He⁺ beside a point charge of −3 at a separation of 1.5: bounding the mean of (2z² − x² − y²)/2 from both sides by a moment bootstrap

An electron moves around two fixed point charges on the z axis: A, of charge 2, at z = −0.75, and B, of charge −3, at z = 0.75. Its distances are a from A and b from B. E is the ground-state energy. In atomic units, without the constant Coulomb energy between A and B,
  H = −∇²/2 + V, with V = 3/b − 2/a.
Take it as known from a trial state that E ≤ −0.19689. The trial state's other means are not bounds, however. The task is to bound the mean of (2z² − x² − y²)/2 in the exact state, without a basis set.

Use the prolate spheroidal coordinates λ = 2(a + b)/3 and μ = 2(a − b)/3, and let p = λ² − μ², so that λ ≥ 1, −1 ≤ μ ≤ 1 and V = 4λ/(3p) + 20μ/(3p). The lowest state is unique and has no nodes, so it is a function of λ and μ. With Δ = ∇²,
  |∇λ|² = 16(λ² − 1)/(9p), |∇μ|² = 16(1 − μ²)/(9p), ∇λ·∇μ = 0, Δλ = 32λ/(9p), Δμ = −32μ/(9p).
The quantity to bound is the mean of O = 9/32 − 9λ²/32 − 9μ²/32 + 27λ²μ²/32. In the trial state, which comes from a large variational calculation, this mean is about 1.18 (computed).

Let ψ be the lowest state, ⟨X⟩ the mean of X with weight |ψ|², and g = ∇ ln ψ. For any function f, ⟨f(H − E)⟩ = 0, which after integrating by parts reads
  ⟨f|g|²/2 + f(V − E) − Δf/4⟩ = 0.
For any vector field Y, integrating by parts gives
  ⟨Y·g + div Y/2⟩ = 0,
where div(h∇v) = ∇h·∇v + hΔv. Here Y and ∇f must stay bounded near the charges, have no jumps, and grow at most like a power, so that no boundary term is left. The bootstrap keeps a few of these identities, forgets that they come from a wave function, and allows any probability distribution of the configuration and of g that satisfies them. The bound is the most extreme mean of any allowed distribution. An identity that this distribution already satisfies can't improve it alone. One that it violates may not either, if other distributions tie with it. To prove a bound, add the identities with multipliers, so that f and Y become sums. Completing the square in g gives
  ⟨f(V − E) − Δf/4 + div Y/2 − |Y|²/(2f)⟩ ≤ 0, provided that f ≥ 0.
As f ≥ 0, this stays true with E raised to −0.19689. Call the function in these brackets U. Then if O + U ≥ C everywhere, ⟨O⟩ ≥ C, and if O − U ≤ C everywhere, ⟨O⟩ ≤ C. “Proved” means that this was verified rigorously for all configurations by Bernstein subdivision. Proved bounds are rounded outwards. Limits are for ε → 0⁺, and a vanishing probability can still add to a mean that is large there. The distributions are rounded, so they meet even the kept identities only to within about 3% of their terms.

Each round scans a list of 27 simple identities (26 for the upper bound) for single additions, taking each f with its matching Y. It also looks for groups, by adding all the identities up to some degree and, if they gain, dropping the least useful in turn. It sets aside additions that gain too little, are numerically doubtful, or would bring more than 6 new identities or 14 in all. Of the rest it keeps the one with the largest estimate of ln(old gap/new gap)/(n + 1), even if another has a better bound. Here n is the number of identities added, and the gap is to the trial state's mean of O. Any other additions shown are picked afterwards, and only if their bounds are worse and don't nearly tie. The tests on the distributions also come afterwards, and play no part in the choice.

First the lower bound. Start with (1) and (2):
  (1) f = 1: ⟨|g|²⟩/2 + 4⟨λ/p⟩/3 + 20⟨μ/p⟩/3 − E = 0.
  (2) Y = ∇λ: ⟨∇λ·g⟩ + 16⟨λ/p⟩/9 = 0.
No bound is found with these alone, so the search first adds (3) and (4):
  (3) f = λ³: ⟨λ³|g|²⟩/2 + 8⟨λ/p⟩/3 − 16⟨λ³/p⟩/3 + 4⟨λ⁴/p⟩/3 + 20⟨λ³μ/p⟩/3 − E⟨λ³⟩ = 0.
  (4) Y = λ³∇λ: ⟨λ³∇λ·g⟩ + 40⟨λ⁴/p⟩/9 − 8⟨λ²/p⟩/3 = 0.
With f = 0.1λ³ − 0.06 and Y = (0.3 + 0.047λ³)∇λ, ⟨O⟩ ≥ −1.2 is proved.

Round 1. Some of the candidate identities:
  (5) f = μ: ⟨μ|g|²⟩/2 + 8⟨μ/p⟩/9 + 4⟨λμ/p⟩/3 + 20⟨μ²/p⟩/3 − E⟨μ⟩ = 0.
  (6) Y = μ∇λ: ⟨μ∇λ·g⟩ + 16⟨λμ/p⟩/9 = 0.
  (7) f = λ: ⟨λ|g|²⟩/2 − 8⟨λ/p⟩/9 + 4⟨λ²/p⟩/3 + 20⟨λμ/p⟩/3 − E⟨λ⟩ = 0.
  (8) Y = λ∇λ: ⟨λ∇λ·g⟩ + 8⟨λ²/p⟩/3 − 8⟨1/p⟩/9 = 0.
  (9) Y = ∇μ: ⟨∇μ·g⟩ − 16⟨μ/p⟩/9 = 0.
Adding identities to those kept so far would give (computed):
  (5) and (6): ⟨O⟩ ≥ −1.10
  (7) and (8): ⟨O⟩ ≥ −0.76
  (9): ⟨O⟩ ≥ −0.22
  (8): ⟨O⟩ ≥ −1.05
Keep (9). With f = 2.1 + 0.14λ³ and Y = (3.1 + 0.06λ³)∇λ + 4∇μ, ⟨O⟩ ≥ −0.27 is proved.
The allowed distribution with the smallest ⟨O⟩ is about this one (computed), which no wave function has:
  probability 0.534 at λ = 2.43, μ = −0.33 (1.6 from A), with g = −0.964∇λ − 0.974∇μ
  probability 0.37 at λ = 1.44, μ = −0.79 (0.49 from A), with g = −1.3∇λ − 1.59∇μ
  probability 0.096 at λ = 1, μ = −0.74 (between A and B, 0.20 from A), with g = −1.41∇λ − 1.79∇μ
  probability 4.2ε³ at λ = 1/ε + 1, μ = 1 (far away, on the axis, on the side of B), with g = −0.429∇λ

Round 2. Some of the candidate identities, tested on this distribution with E = −0.19689:
  (10) Y = μ∇μ: ⟨μ∇μ·g⟩ + 8⟨1/p⟩/9 − 8⟨μ²/p⟩/3 = 0.
    Here the left side is 0.487 + 0.497 − 0.761 ≈ 0.223.
  (7) as above.
    Here the left side is 2.25 − 0.71 + 1.71 − 3.48 + 0.38 ≈ 0.15.
  (8) as above.
    Here the left side is −2.79 + 3.43 − 0.50 ≈ 0.14.
  (11) f = λ²: ⟨λ²|g|²⟩/2 + 8⟨1/p⟩/9 − 8⟨λ²/p⟩/3 + 4⟨λ³/p⟩/3 + 20⟨λ²μ/p⟩/3 − E⟨λ²⟩ = 0.
    Here the left side is 4.19 + 0.50 − 3.43 + 3.06 − 5.03 + 0.79 ≈ 0.08.
  (12) Y = λ²∇λ: ⟨λ²∇λ·g⟩ + 32⟨λ³/p⟩/9 − 16⟨λ/p⟩/9 = 0.
    Here the left side is −5.89 + 8.16 − 1.43 ≈ 0.84.
  (13) Y = μ²∇λ: ⟨μ²∇λ·g⟩ + 16⟨λμ²/p⟩/9 = 0.
    Here the left side is −0.480 + 0.658 ≈ 0.178.
  (14) Y = λ²μ∇λ: ⟨λ²μ∇λ·g⟩ + 32⟨λ³μ/p⟩/9 − 16⟨λμ/p⟩/9 = 0.
    Here the left side is 2.55 − 4.25 + 0.93 ≈ −0.77.
Adding identities to those kept so far would give (computed):
  (10): ⟨O⟩ ≥ −0.13
  (7) and (8): ⟨O⟩ ≥ −0.18
  (11) and (12): ⟨O⟩ ≥ −0.13
  (13): ⟨O⟩ ≥ −0.16
  (14): ⟨O⟩ ≥ −0.01
Keep (14). With f = 1.07 + 0.16λ³ and Y = (1.4 + 0.07λ³ − 0.5λ²μ)∇λ + 2∇μ, ⟨O⟩ ≥ −0.03 is proved.
The allowed distribution with the smallest ⟨O⟩ is about this one (computed), which no wave function has:
  probability 0.65 at λ = 2.31, μ = −0.43 (1.4 from A), with g = −1.12∇λ − 0.657∇μ
  probability 0.22 at λ = 1, μ = −0.7 (between A and B, 0.23 from A), with g = −1.48∇λ − 1.63∇μ
  probability 0.13 at λ = 1.7, μ = −1 (on the axis, 0.53 from A), with g = −1.72∇λ − 1.08∇μ
  probability 1.7ε³ at λ = 1/ε + 1, μ = 0 (far away, in the midplane), with g = −0.438∇λ

Round 3. Some of the candidate identities, tested on this distribution with E = −0.19689:
  (8) as above.
    Here the left side is −3.19 + 3.48 − 0.56 ≈ −0.27.
  (10) as above.
    Here the left side is 0.498 + 0.557 − 0.809 ≈ 0.246.
  (7) as above.
    Here the left side is 2.60 − 0.75 + 1.74 − 3.63 + 0.38 ≈ 0.34.
  (15) Y = λ∇μ: ⟨λ∇μ·g⟩ − 16⟨λμ/p⟩/9 = 0.
    Here the left side is −0.915 + 0.968 ≈ 0.053.
Adding identities to those kept so far would give (computed):
  (8): ⟨O⟩ ≥ 0.19
  (7), (8) and (10): ⟨O⟩ ≥ 0.44
  (15): no gain (meaning under about 1% of what is left to gain)
Keep (7), (8) and (10). Leaving one of them out would give, for example (computed):
  (7) and (10) alone: ⟨O⟩ ≥ 0.12
  (8) and (10) alone: ⟨O⟩ ≥ 0.33
With f = 5.53 + 0.4λ + 0.092λ³ and Y = (9.07 − 1.5λ + 0.037λ³ − 0.83λ²μ)∇λ + (12 + 2μ)∇μ, ⟨O⟩ ≥ 0.41 is proved.
The allowed distribution with the smallest ⟨O⟩ is about this one (computed), which no wave function has:
  probability 0.563 at λ = 2.17, μ = −0.47 (1.3 from A), with g = −1.09∇λ − 1.51∇μ
  probability 0.25 at λ = 1.46, μ = −1 (on the axis, 0.35 from A), with g = −1.37∇λ − 1.56∇μ
  probability 0.17 at λ = 1, μ = −0.53 (between A and B, 0.35 from A), with g = −1.34∇λ − 1.82∇μ
  probability 0.017 at λ = 5, μ = −1 (on the axis, 3.0 from A), with g = −1.42∇λ − 0.525∇μ
  probability 0.096ε at λ = 1, μ = ε − 1 (at A), with g = −1.4∇λ − 1.66∇μ

Round 4. Some of the candidate identities, tested on this distribution with E = −0.19689:
  (16) Y = λμ∇μ: ⟨λμ∇μ·g⟩ + 8⟨λ/p⟩/9 − 8⟨λμ²/p⟩/3 = 0.
    Here the left side is 0.56 + 0.78 − 1.34 ≈ 0.00.
  (17) Y = μ²∇μ: ⟨μ²∇μ·g⟩ + 16⟨μ/p⟩/9 − 32⟨μ³/p⟩/9 = 0.
    Here the left side is −0.21 − 0.81 + 1.13 ≈ 0.11.
  (15) as above.
    Here the left side is −1.12 + 1.12 ≈ 0.00.
  (5) as above.
    Here the left side is −1.04 − 0.40 − 0.84 + 2.43 − 0.12 ≈ 0.03.
  (6) as above.
    Here the left side is 1.08 − 1.12 ≈ −0.04.
Adding identities to those kept so far would give (computed):
  (16): no gain
  (17): ⟨O⟩ ≥ 0.58
  (15): no gain
  (5) and (6): no gain
Keep (17). With f = 5.92 + 0.4λ + 0.094λ³ and Y = (9.7 − 1.7λ + 0.04λ³ − 0.85λ²μ)∇λ + (14 + 4.8μ + 1.6μ²)∇μ, ⟨O⟩ ≥ 0.55 is proved.

Now the upper bound. Start with (1) and (2).
No bound is found with these alone, so the search first adds (3) and (4).
With f = 0.3λ³ − 0.25 and Y = (0.5 + 0.14λ³)∇λ, ⟨O⟩ ≤ 7.4 is proved.

Round 1. Some of the candidate identities:
  (18) Y = λ²μ∇μ: ⟨λ²μ∇μ·g⟩ + 8⟨λ²/p⟩/9 − 8⟨λ²μ²/p⟩/3 = 0.
Adding identities to those kept so far would give (computed):
  (5) and (6): no gain
  (18): ⟨O⟩ ≤ 3.4
  (9): ⟨O⟩ ≤ 6.5
Keep (18). With f = 0.8 + 0.28λ³ and Y = (1.7 + 0.13λ³)∇λ − 2.2λ²μ∇μ, ⟨O⟩ ≤ 3.5 is proved.
The allowed distribution with the largest ⟨O⟩ is about this one (computed), which no wave function has:
  probability 0.678 at λ = 1.62, μ = −0.73 (0.67 from A), with g = −1.13∇λ − 2.12∇μ
  probability 0.29 at λ = 4.3, μ = −1 (on the axis, 2.5 from A), with g = −0.52∇λ − 1.76∇μ
  probability 0.032 at λ = 1, μ = −0.87 (between A and B, 0.098 from A), with g = −1.69∇λ − 1.77∇μ
  probability 7.5ε³ at λ = 1/ε + 1, μ = 0 (far away, in the midplane), with g = −0.464∇λ

Round 2. Some of the candidate identities, tested on this distribution with E = −0.19689:
  (9) as above.
    Here the left side is −0.671 + 0.654 ≈ −0.017.
  (5) as above.
    Here the left side is −1.03 − 0.33 − 0.76 + 1.93 − 0.16 ≈ −0.35.
  (7) as above.
    Here the left side is 2.34 − 0.65 + 1.72 − 3.79 + 0.47 ≈ 0.09.
  (15) as above.
    Here the left side is −1.03 + 1.01 ≈ −0.02.
Adding identities to those kept so far would give (computed):
  (5), (7) and (9): ⟨O⟩ ≤ 2.73
  (15): no gain
  (9): no gain
Keep (5), (7) and (9). Leaving one of them out would give, for example (computed):
  (5) and (9) alone: ⟨O⟩ ≤ 3.05
  (7) and (9) alone: no gain
With f = 8.31 + 3λ − 5μ + 0.214λ³ and Y = (20.8 + 0.1λ³)∇λ + (26 − 2λ²μ)∇μ, ⟨O⟩ ≤ 2.78 is proved.
The allowed distribution with the largest ⟨O⟩ is about this one (computed), which no wave function has:
  probability 0.737 at λ = 1.71, μ = −0.71 (0.75 from A), with g = −1.18∇λ − 1.67∇μ
  probability 0.19 at λ = 4.6, μ = −1 (on the axis, 2.7 from A), with g = −0.637∇λ − 1.43∇μ
  probability 0.073 at λ = 1, μ = −0.23 (between A and B, 0.58 from A), with g = −1.65∇λ − 2.09∇μ
  probability 1.4ε³ at λ = 1/ε + 1, μ = 1 (far away, on the axis, on the side of B), with g = −0.467∇λ
  probability 0.33ε at λ = 1, μ = ε − 1 (at A), with g = −1.26∇λ − 1.69∇μ

Round 3. Some of the candidate identities, tested on this distribution with E = −0.19689:
  (6) as above.
    Here the left side is 1.09 − 1.06 ≈ 0.03.
  (10) as above.
    Here the left side is 0.381 + 0.494 − 0.885 ≈ −0.010.
  (15) as above.
    Here the left side is −1.04 + 1.06 ≈ 0.02.
  (16) as above.
    Here the left side is 0.61 + 0.72 − 1.27 ≈ 0.06.
  (11) as above.
    Here the left side is 4.95 + 0.49 − 3.55 + 3.58 − 6.76 + 1.23 ≈ −0.06.
Adding identities to those kept so far would give (computed):
  (6): ⟨O⟩ ≤ 2.69
  (10): no gain
  (10), (11), (15) and (16): ⟨O⟩ ≤ 1.87
Keep (10), (11), (15) and (16). Leaving one of them out would give, for example (computed):
  (10), (15) and (16) alone: ⟨O⟩ ≤ 1.96
  (10), (11) and (15) alone: ⟨O⟩ ≤ 2.69
With f = 0.06 + 3λ − μ − λ² + 0.39λ³ and Y = (4.93 + 0.17λ³)∇λ + (−0.9 + 6λ − 12μ + 16λμ − 5.37λ²μ)∇μ, ⟨O⟩ ≤ 1.9 is proved.
One more round was tried, but did not end in a better proved bound.

Together, 0.55 ≤ ⟨O⟩ ≤ 1.9.